Ground-state conditions that use the Hamiltonian: 6 electrons in 5 orbitals of the molecule C=NN=C

The molecule C₂H₄N₂ (SMILES C=NN=C, with its heavy atoms numbered from the left). Bond lengths in Å: C1–N2 1.26; C1–H6 1.09. We keep 6 electrons in 5 atom-centred combinations of RHF/6-31G orbitals, and freeze the other 24. They are 1 = sp(C1→H6), 2 = s(H6), 3 = sp(N2), 4 = p(C1), 5 = p(N2).

H = Σ h_pq E_pq + ½ Σ (pq|rs)(E_pq E_rs − δ_qr E_ps), where E_pq = a_p†a_q + b_p†b_q, and a and b annihilate up and down electrons. Our bounds are for this finite model, defined by these rounded integrals, with h_pq = h_qp, (pq|rs) = (qp|rs) = (rs|pq) and all others zero. All energies are in millihartree.
h11 = −2506, h22 = −1906, h33 = −2666, h44 = −2304, h55 = −2598, h12 = −410, h13 = 109, h14 = −4, h15 = −2, h23 = −16, h24 = −3, h25 = 2, h34 = −4, h35 = −4, h45 = −142
(11|11) = 817, (11|22) = 498, (11|33) = 302, (11|44) = 601, (11|55) = 334, (22|22) = 813, (22|33) = 213, (22|44) = 369, (22|55) = 233, (33|33) = 740, (33|44) = 314, (33|55) = 636, (44|44) = 585, (44|55) = 350, (55|55) = 736
(12|12) = 13, (13|13) = 3, (14|14) = 68, (15|15) = 1, (23|23) = 1, (24|24) = 4, (34|34) = 1, (35|35) = 64, (45|45) = 6
(11|12) = 3, (11|13) = 11, (11|15) = −2, (11|23) = −8, (11|24) = −1, (11|45) = −10, (22|12) = 21, (22|13) = 5, (22|14) = 1, (22|15) = −1, (22|23) = −15, (22|25) = −1, (22|45) = −4, (33|12) = −9, (33|13) = 1, (33|14) = 1, (33|23) = −3, (33|35) = −1, (33|45) = −14, (44|12) = −10, (44|13) = 4, (44|15) = −1, (44|23) = −5, (44|24) = −1, (44|45) = −4, (55|12) = −8, (55|13) = −2, (55|14) = 1, (55|23) = −4, (55|25) = 1, (55|45) = −14
(13|45) = −2, (14|15) = −5, (14|24) = 4, (14|25) = 1, (14|34) = −1, (14|35) = 2, (15|35) = −3, (24|35) = 2, (25|35) = 1, (34|35) = −3, (35|45) = 1

We want to raise a lower bound on the energy E of the lowest singlet by using that it is an eigenstate, and not just any state. The variational 2-RDM (two-electron reduced density matrix) lower bound, or bootstrap, is a semidefinite program. Its unknowns are the one- and two-body moments (expectation values), and it minimizes ⟨H⟩ under conditions that the true state meets. The moments that it finds, the minimizer, need not be those of any state. They can be taken real, and averaged over spin rotations. They obey the sum rules ⟨N⟩ = 6, ⟨E_pq N⟩ = 6⟨E_pq⟩ and ⟨S²⟩ = 0, with ⟨b_p†a_q S₊⟩ = 0 since S₊ = Σ a_p†b_p annihilates a singlet. The usual conditions are ⟨O†O⟩ ≥ 0 for every O that removes two electrons (the P condition), adds two (Q) or moves one (G), and each splits into a singlet and a triplet block by the spin of O. We first tried the removal, attachment and spin-flip conditions below on top of P, Q and G, with thresholds just under the exact ones, but together they closed under 1% of the gap. So, to give them more to do, we start with Q alone. At each step we try further conditions, going on to larger ones, up to a limit, if none gains much. We shortlist them by their results, and from that list keep the cheapest that gains at least three quarters as much as the best.

For orbital 1, say, α1 = a1†a1, β1 = b1†b1, α1′ = 1 − α1, n1 = E11, m1 = 2 − n1, q1 = n1 − 1, S1 is its spin, and z1 and s1 project on zero and single occupation. A configuration lists the number of electrons in each orbital. The upper bound comes from a trial state, here the lowest singlet eigenvector, at −9701.002. Its main configurations, with their weights rounded down, are 11211 38.4%, 20211 17.3%, 02211 10.2%, 11202 9.5%, 11220 7.8%, 20202 4.9%. Numbers are computed in floating point unless they are called proved. Proved bounds are rounded outwards. Unproved energies and gains can be off by 1 in their last digit, as we round them so that they add up. Working uses the printed numbers, an expectation value given without working uses the unrounded moments, and a 0 may be a small number rounded.

If O takes the state into sectors whose energies are all at least E + Δ, then ⟨O†[H, O]⟩ ≥ Δ⟨O†O⟩. With O a combination of single annihilators (removal) or creators (attachment), this is a matrix condition on the two-body moments, as in the extended Koopmans theorem. For spin flips, O is a combination of the a_p†b_q, and we add the same inequality for O†, which cancels the three-body terms.

We need proved thresholds Δ. The trial state proves E ≤ −9701.001, and P, Q and G prove these bounds on the neighbouring sectors, all rounded outwards.
Removing an electron gives a doublet, at least −9248.823. So removal energies are at least −9248.823 − (−9701.001) ≥ 452.
Adding an electron gives a doublet, at least −9451.762. So attachment energies are at least −9451.762 − (−9701.001) ≥ 249.
Flipping a spin gives a triplet, at least −9467.040. So spin-flip energies are at least −9467.040 − (−9701.001) ≥ 233.

Step 1. Q alone gives −10117.983, which leaves a gap of 416.981. We show a few of the moments, rounded, in units of 10⁻³. We mostly pick ones that differ a lot from the trial state's, or that a test below depends on.
moment | meaning | trial state | minimizer
q4 | excess electrons in p(C1) | −41 | 536
s4 | p(C1) singly occupied | 684 | 464
s5 | p(N2) singly occupied | 684 | 1536
q1q2 | excess electrons in sp(C1→H6) times excess electrons in s(H6) | −403 | −986
S2·S5 | spin correlation of s(H6) and p(N2) | 16 | −676
S4·S5 | spin correlation of p(C1) and p(N2) | −512 | 0
E21² | a pair from sp(C1→H6) to s(H6) | 388 | 0
Against the trial state, the minimizer changes the terms of H that move no electrons by −503.37. Among the others, it saves most on moving a pair from sp(C1→H6) to s(H6) (−5.05), then a pair from p(C1) to p(N2) (−1.86).

The largest Δ at which each condition holds in the trial state is 502 for removal, 264 for attachment and 241 for spin flips, and in the minimizer 290, 405 and −14. That leaves out the eigenvectors of the right-hand side's matrix with eigenvalues under 0.0001.

At each step we search separately for broken removal, attachment and spin-flip inequalities, and reserve up to two numbered tests for them in this step, and up to one in each later step, even if other kinds of test promise more. To find the other numbered tests, we scan thousands of simple inequalities at the minimizer, and pick a few that it breaks, favouring short ones with a large estimated gain. For contrast, we sometimes add one that it meets.

(1) This tests the energy of flipping a spin in p(C1) and p(N2), with O = a4†b4 + a5†b5. We write out the commutator's largest terms, with the moments as plain numbers, and add the others last.
⟨[O†, [H, O]]⟩ = ⟨(544/3) S1·S4 + (40/3) E14E51 − (32/3) E41E24 + (20/3) E54 − (16/3) E21 + (32/3) S2·S4 − (16/3) E21q4 + …⟩ = (544/3)(−0.0941) + (40/3)(−0.8342) − (32/3)(−0.9564) + (20/3)(0.8342) − (16/3)(0.9564) + (32/3)(−0.2488) − (16/3)(0.3445) + (−2.95) ≈ −24.97
⟨O†O + OO†⟩ = ⟨s4 + s5 + (8/3) S4·S5⟩ = 1.9999
With Δ = 233, ⟨[O†, [H, O]]⟩ − Δ⟨O†O + OO†⟩ = −24.97 − 233(1.9999) ≈ −490.95, which is impossible. The trial state gives 2.21.

(2) This tests the energy of removing an electron from p(C1), with O = b4.
⟨O†[H, O]⟩ = ⟨−173.5 q4q5 + 292.5 s4 − 94.5 − 173.5 q5 + 96.5 E54 − 283.5 q1 − 183.5 q2q4 + …⟩ = −173.5(−0.9999) + 292.5(0.4643) − 94.5 − 173.5(−0.5357) + 96.5(0.8342) − 283.5(0.2462) − 183.5(0.2981) + (−39.79) ≈ 223.95
⟨O†O⟩ = ⟨½ + ½ q4⟩ = 0.7679
With Δ = 452, ⟨O†[H, O]⟩ − Δ⟨O†O⟩ = 223.95 − 452(0.7679) ≈ −123.14, which is impossible. The trial state gives 27.73. Mixing in 123.14/150.87 ≈ 82% of the trial state would repair it, so alone it can close at most that much of the gap.

(3) An odd number of electrons in sp(N2) and p(N2) leaves a net spin. With Y = 2 q1 + 2 q2 + m3 − q5 and T = S3 − S5, Y + 2Tz is odd, so its square is at least 1, and averaging over rotations gives 3Y² + 4T² ≥ 3.
⟨Y²⟩ = ⟨9 + m3 − 4 s1 − 4 s2 + 2 z3 − s5 + 8 q1q2 + 4 q1m3 − 4 q1q5 + 4 q2m3 − 4 q2q5 − 2 m3q5⟩ = 9000 + 14 − 4(754) − 4(1233) + 2(0) − 1536 + 8(−986) + 4(13) − 4(595) + 4(14) − 4(935) − 2(−6) = −14358
⟨T²⟩ = ⟨¾ s3 + ¾ s5 − 2 S3·S5⟩ = ¾(14) + ¾(1536) − 2(−5) = 1172.5
⟨3Y² + 4T² − 3⟩ = 3(−14358) + 4(1172.5) − 3000 = −41384, which is impossible. The trial state gives 980.

Erdahl's T1 condition is ⟨O†O + OO†⟩ ≥ 0 for any sum O of products of three annihilators. The three-body terms cancel. Braces limit O to some orbitals. Doublet or quartet limits O to that spin.
A condition's cost is its number of Lagrange multipliers: one for an equation or inequality, and r(r + 1)/2 for each spin block with r rows, which makes 1000 for P, Q and G. Its least eigenvalue is that of its matrix at the current minimizer, in the moments' units, with a row for each distinct product of operators. Its gain is the rise in the bound when we add it and solve again.
To search for good orbitals for a type of condition, we estimate the gains of many choices, solve with up to three of the most promising, and list the best. Other candidates may just take the orbitals of a numbered test. In all we solve with 15 conditions, and list 12. From a long list like this one we also drop some at random, but never the best of all.
condition | cost | least eigenvalue | gain
(3) alone | 1 | – | 301.398
(1) alone | 1 | – | 288.879
(2) alone | 1 | – | 52.809
doublet T1 on {1,2} | 3 | −983 | 310.186
attachment energies ≥ 249 | 15 | – | 0.000
removal energies ≥ 452 | 15 | – | 75.104
(3) for every choice of orbitals | 30 | – | 301.738
triplet P | 55 | 0 | 0.000
singlet P | 120 | −991 | 389.764
triplet G | 325 | −996 | 394.988
singlet G | 325 | −1991 | 411.050
spin-flip energies ≥ 233 | 325 | – | 355.617
We keep doublet T1 on {1,2}, and the gap falls to 106.795.

Step 2.
moment | meaning | trial state | minimizer
s4 | p(C1) singly occupied | 684 | 441
s5 | p(N2) singly occupied | 684 | 923
S2·S5 | spin correlation of s(H6) and p(N2) | 16 | −118
E54 | an electron from p(C1) to p(N2) | 923 | 833
E41² | a pair from sp(C1→H6) to p(C1) | −8 | −381

(4) This tests the energy of flipping a spin in p(N2), with O = a5†b5.
⟨[O†, [H, O]]⟩ = ⟨185 E54 + 16 S4·S5 + 14 E54n5 − 4 E54m4 + 5 E41E51 + 5 E14E51 + 10 E54q1 + …⟩ = 185(0.8333) + 16(−0.5126) + 14(0.5516) − 4(0.5723) + 5(0.4547) + 5(−0.412) + 10(0.1193) + 0.15 ≈ 152.95
⟨O†O + OO†⟩ = ⟨s5⟩ = 0.9234
With Δ = 233, ⟨[O†, [H, O]]⟩ − Δ⟨O†O + OO†⟩ = 152.95 − 233(0.9234) ≈ −62.2, which is impossible. The trial state gives 6.04.

(5) The spin of p(N2) can couple to p(C1) only while that holds one electron, and S4·S5 is −¾ in a singlet and ¼ in a triplet. So S4·S5 ≥ −¾ s4.
⟨¾ s4 + S4·S5⟩ = ¾(441) + (−513) ≈ −182, which is impossible. The trial state gives 1.

Three sets in braces give the orbitals for each of O's three factors. The stability condition is ⟨[O†, [H, O]]⟩ ≥ 0 for every combination O of the E_pq, which keeps N and S and so can't lower the energy.
We solve with 16 conditions, and list 12.
condition | cost | least eigenvalue | gain
(5) alone | 1 | – | 22.790
(4) alone | 1 | – | 14.888
T1 on {4,5} | 3 | −100 | 15.302
removal energies ≥ 452 | 15 | – | 0.000
attachment energies ≥ 249 | 15 | – | 0.000
doublet T1 on {5}{1,5}{2,4} | 21 | −318 | 45.459
triplet P | 55 | 0.01 | 0.000
singlet P | 120 | −901 | 79.578
stability condition | 325 | – | 0.000
triplet G | 325 | −897 | 84.847
singlet G | 325 | −967 | 101.092
spin-flip energies ≥ 233 | 325 | – | 49.401
The last addition has cut the gain of removal energies ≥ 452 from 75.104 to 0.000. We keep singlet P, and the gap falls to 27.217.

Step 3.
moment | meaning | trial state | minimizer
q1q4 | excess electrons in sp(C1→H6) times excess electrons in p(C1) | −25 | −264
q1q5 | excess electrons in sp(C1→H6) times excess electrons in p(N2) | 24 | 254
q2q5 | excess electrons in s(H6) times excess electrons in p(N2) | −16 | −225
E13 | an electron from sp(N2) to sp(C1→H6) | −177 | −197
E23 | an electron from sp(N2) to s(H6) | 198 | 233

T2 is like T1, but for products of a creator followed by two annihilators.
(6) This tests the amplitude for moving two electrons from sp(C1→H6) and p(C1) to s(H6) and p(N2) with the T2 operators u = b5†a1a4, v = b4†a1a5 and w = b5†a2a5, writing (u,v) for ⟨u†v + vu†⟩.
(u,u) = ⟨α1α4β5′ + α1′α4′β5⟩ = ⟨¼ + ¼ q1q4 − ¼ q1q5 − ¼ q4q5 + ⅓ S1·S4 + ⅓ S1·S5 + ⅓ S4·S5⟩ = 250 + ¼(−264) − ¼(254) − ¼(−301) + ⅓(−10) + ⅓(17) + ⅓(−518) ≈ 25.4
(v,v) = ⟨α1β4′α5 + α1′β4α5′⟩ = ⟨¼ − ¼ q1q4 + ¼ q1q5 − ¼ q4q5 + ⅓ S1·S4 + ⅓ S1·S5 + ⅓ S4·S5⟩ = 250 − ¼(−264) + ¼(254) − ¼(−301) + ⅓(−10) + ⅓(17) + ⅓(−518) ≈ 284
(w,w) = ⟨α2α5β5′ + α2′α5′β5⟩ = ⟨½ s5 + ⅔ S2·S5⟩ = ½(685) + ⅔(−15) = 332.5
(u,v) = ⟨−a5†b5†b4a4⟩ = ⟨−½ E54²⟩ = −½(308) = −154
(u,w) = ⟨a2†a5†a4a1⟩ = ⟨⅙ E21E54 − ⅙ E51E24⟩ = ⅙(697) − ⅙(−322) ≈ 170
(v,w) = ⟨−a1†b5†b4a2⟩ = ⟨−⅓ E12E54 − ⅙ E52E14⟩ = −⅓(1166) − ⅙(−620) ≈ −285
For O = 3u + v − w, (O,O) = 9(25.4) + 284 + 332.5 + 6(−154) − 6(170) − 2(−285) ≈ −529, which is impossible. The trial state gives 60.

We solve with 13 conditions, and list 10.
condition | cost | least eigenvalue | gain
(6) alone | 1 | – | 8.238
T1 on {1,2} | 3 | 5.4 | 0.000
(6) with any coefficients | 6 | −55 | 9.238
doublet T1 on {1}{4,5}{4,5} | 10 | −46 | 10.439
removal energies ≥ 452 | 15 | – | 0.000
attachment energies ≥ 249 | 15 | – | 0.000
triplet P | 55 | 0.10 | 0.000
singlet G | 325 | −142 | 22.570
spin-flip energies ≥ 233 | 325 | – | 0.000
triplet G | 325 | −14 | 5.384
We keep singlet G, and the gap falls to 4.647.

Step 4. The unit is now 10⁻⁴.
moment | meaning | trial state | minimizer
S1·S4 | spin correlation of sp(C1→H6) and p(C1) | 167 | 431
S2·S5 | spin correlation of s(H6) and p(N2) | 160 | 416
S4·S5 | spin correlation of p(C1) and p(N2) | −5118 | −5133
E13 | an electron from sp(N2) to sp(C1→H6) | −1766 | −1775
E41² | a pair from sp(C1→H6) to p(C1) | −78 | −106
Against the trial state, the minimizer changes the terms of H that move no electrons by −7.53. Among the others, it saves most on moving an electron from sp(N2) to sp(C1→H6) (−0.23), then a pair from sp(C1→H6) to p(C1) (−0.19), then a pair from sp(C1→H6) to s(H6) (−0.18).

(7) This tests the spins and occupations of sp(C1→H6), p(C1) and p(N2) with the T2 operators u = b4†a4a5 and v = b1†a1a5.
(u,u) = ⟨α4β4′α5 + α4′β4α5′⟩ = ⟨½ s4 + ⅔ S4·S5⟩ = ½(6839) + ⅔(−5133) = −2.5, which is already impossible
(v,v) = ⟨α1β1′α5 + α1′β1α5′⟩ = ⟨½ s1 + ⅔ S1·S5⟩ = ½(5861) + ⅔(−422) ≈ 2649
(u,v) = ⟨−a1†b4†b1a4⟩ = ⟨⅔ S1·S4⟩ = ⅔(431) ≈ 287
For O = 10u − v, (O,O) = 100(−2.5) + 2649 − 20(287) = −3341, which is impossible. The trial state gives 1203. So alone it can close at most 3341/4544 ≈ 74% of the gap.

(8) W = 8 S4·S5 + 3 S1·S5 vanishes unless p(N2) has an unpaired electron. If only orbital 4 has one too, W ≥ −6, and if only 1 has, W ≥ −9/4. If both have, W is 11/4 in the quartet and −25/4 or ¾ in the doublets. So W ≥ −(25/4) s5.
⟨(25/4) s5 + 8 S4·S5 + 3 S1·S5⟩ = (25/4)(6843) + 8(−5133) + 3(−422) ≈ 439, so it holds. The trial state gives 1260.

We solve with 14 conditions, and list 11.
condition | cost | least eigenvalue | gain
(7) alone | 1 | – | 0.797
(8) alone | 1 | – | 0.000
T1 on {1,2} | 3 | 2.0 | 0.000
(7) with any coefficients | 3 | −33 | 0.797
doublet T1 on {1}{4,5}{4,5} | 10 | −39 | 0.991
removal energies ≥ 452 | 15 | – | 0.000
attachment energies ≥ 249 | 15 | – | 0.000
doublet T1 on {2}{4}{1,3,5} | 21 | −53 | 2.319
triplet P | 55 | 5.9 | 0.000
spin-flip energies ≥ 233 | 325 | – | 0.238
triplet G | 325 | −156 | 2.755
The last addition has raised the gain of spin-flip energies ≥ 233 from 0.000 to 0.238. We keep doublet T1 on {2}{4}{1,3,5}, and the gap falls to 2.328.

Step 5.
moment | meaning | trial state | minimizer
S2·S4 | spin correlation of s(H6) and p(C1) | −170 | −282
S2·S5 | spin correlation of s(H6) and p(N2) | 160 | 267
E13 | an electron from sp(N2) to sp(C1→H6) | −1766 | −1797
E53² | a pair from sp(N2) to p(N2) | −206 | −303
E51E24 | electrons from sp(C1→H6) to p(N2) and from p(C1) to s(H6) | −4474 | −4793

(9) This tests the amplitude for moving an electron from sp(C1→H6) to s(H6) with the T2 operators u = b1†a2a3, v = b3†a4a5, w = b1†a1a3 and x = b5†a3a4.
(u,u) = ⟨β1′α2α3 + β1α2′α3′⟩ = ⟨¼ − ¼ q1 + ¼ q2 − ¼ q1q2 + ¼ q1m3 − ¼ q2m3 + ⅓ S1·S2 + ⅓ S1·S3 + ⅓ S2·S3⟩ = 1487
(v,v) = ⟨β3′α4α5 + β3α4′α5′⟩ = ⟨¼ − ¼ q4 − ¼ q5 + ¼ m3q4 + ¼ m3q5 + ¼ q4q5 + ⅓ S3·S4 + ⅓ S3·S5 + ⅓ S4·S5⟩ = 9
(w,w) = ⟨α1β1′α3 + α1′β1α3′⟩ = ⟨½ s1 + ⅔ S1·S3⟩ = 2802
(x,x) = ⟨α3α4β5′ + α3′α4′β5⟩ = ⟨¼ + ¼ q4 − ¼ q5 − ¼ m3q4 + ¼ m3q5 − ¼ q4q5 + ⅓ S3·S4 + ⅓ S3·S5 + ⅓ S4·S5⟩ = 1433
(u,v) = 0
(u,w) = ⟨a2†a1 − a2†a1β1 − a2†a1α3′⟩ = ⟨½ E21m1 − ⅙ E21m3 − ⅙ E23E31⟩ = 2038
(u,x) = ⟨a2†b5†b1a4⟩ = ⟨⅙ E21E54 + ⅓ E51E24⟩ = −148
(v,w) = 0
(v,x) = ⟨a5†b5†b3a3⟩ = ⟨½ E53²⟩ = −151
(w,x) = ⟨a1†b5†b1a4⟩ = ⟨⅙ E54 + ⅙ E54q1 + ⅓ E14E51⟩ = 20
For O = 7u + 7v − 5w + x, (O,O) = 49(1487) + 49(9) + 25(2802) + 1433 + 98(0) − 70(2038) + 14(−148) − 70(0) + 14(−151) − 10(20) = −2259, which is impossible. The trial state gives 459. So alone it can close at most 2259/2718 ≈ 83% of the gap.

We can ask that a few orbitals have a positive reduced density matrix, with only the electron numbers and spins that the other orbitals can complete. Its higher moments are new unknowns, shared with any other condition on those orbitals. A density matrix has a row for each allowed state. Higher moments are chosen to make the least eigenvalue as large as possible, even where kept conditions share them.
We solve with 40 conditions, and list 12.
condition | cost | least eigenvalue | gain
(9) alone | 1 | – | 0.375
removal energies ≥ 452 | 15 | – | 0.000
attachment energies ≥ 249 | 15 | – | 0.000
quartet T2 on {1,3,5}†{3,5}{4,5} | 45 | −9.8 | 0.209
triplet P | 55 | 8.8 | 0.000
T2 on {4,5}†{1,2}{2,3} | 126 | −18 | 0.650
doublet T1 on {2,4}{1,2,5}{1,4,5} | 171 | −55 | 0.286
T1 on {1,3,4,5} | 220 | −49 | 0.742
triplet G | 325 | −72 | 0.631
spin-flip energies ≥ 233 | 325 | – | 0.000
doublet T1 on {1,4}{2,3,5}{1,3,4,5} | 406 | −45 | 1.442
density matrix of {1,3,4,5} | 475 | −4.5 | 2.185
We keep the density matrix of {1,3,4,5}, and the gap falls to 0.143.

How much does the threshold matter? The least spin-flip energy, from the sectors' lowest eigenvalues, is 240.6. We impose the spin-flip condition with several thresholds, valid or not.
Δ | bound at the start | with our other additions
133 | −9792.737 | −9701.145
233 | −9762.366 | −9701.143
245 | −9758.488 | −9699.035
290 | over 100 above the trial state | over 100 above the trial state
340 | over 100 above the trial state | over 100 above the trial state
From Δ = 245 on, a result lies above the trial state's −9701.002. So a threshold that is only guessed can give a false bound.

T2′ extends T2 by letting each of its two squares add its own single annihilators, on any of the same orbitals, to O.
Our five additions cost 944. Leaving out each addition in turn would lose 0.000, 0.785, 1.591, 0.000 and 2.185. So doublet T1 on {2}{4}{1,3,5}, for one, could now be dropped. For comparison, P, Q and G leave 1.906 alone, or 0.007 with all of T2′.

For the conditions that we kept, the Lagrange multipliers write H as a constant plus terms with nonnegative expectation values (a sum-of-squares certificate, too long to print). Rounding them and the trial state, checking in exact arithmetic and rounding the result outwards proves −9701.145 ≤ E ≤ −9701.001.
Evaluating the certificate in the trial state shows where the remaining gap is, rounded so as to add up: 0.032 in Q, 0.012 in singlet P, 0.088 in singlet G and 0.011 in the density matrix of {1,3,4,5}. The other conditions have under 0.001 each.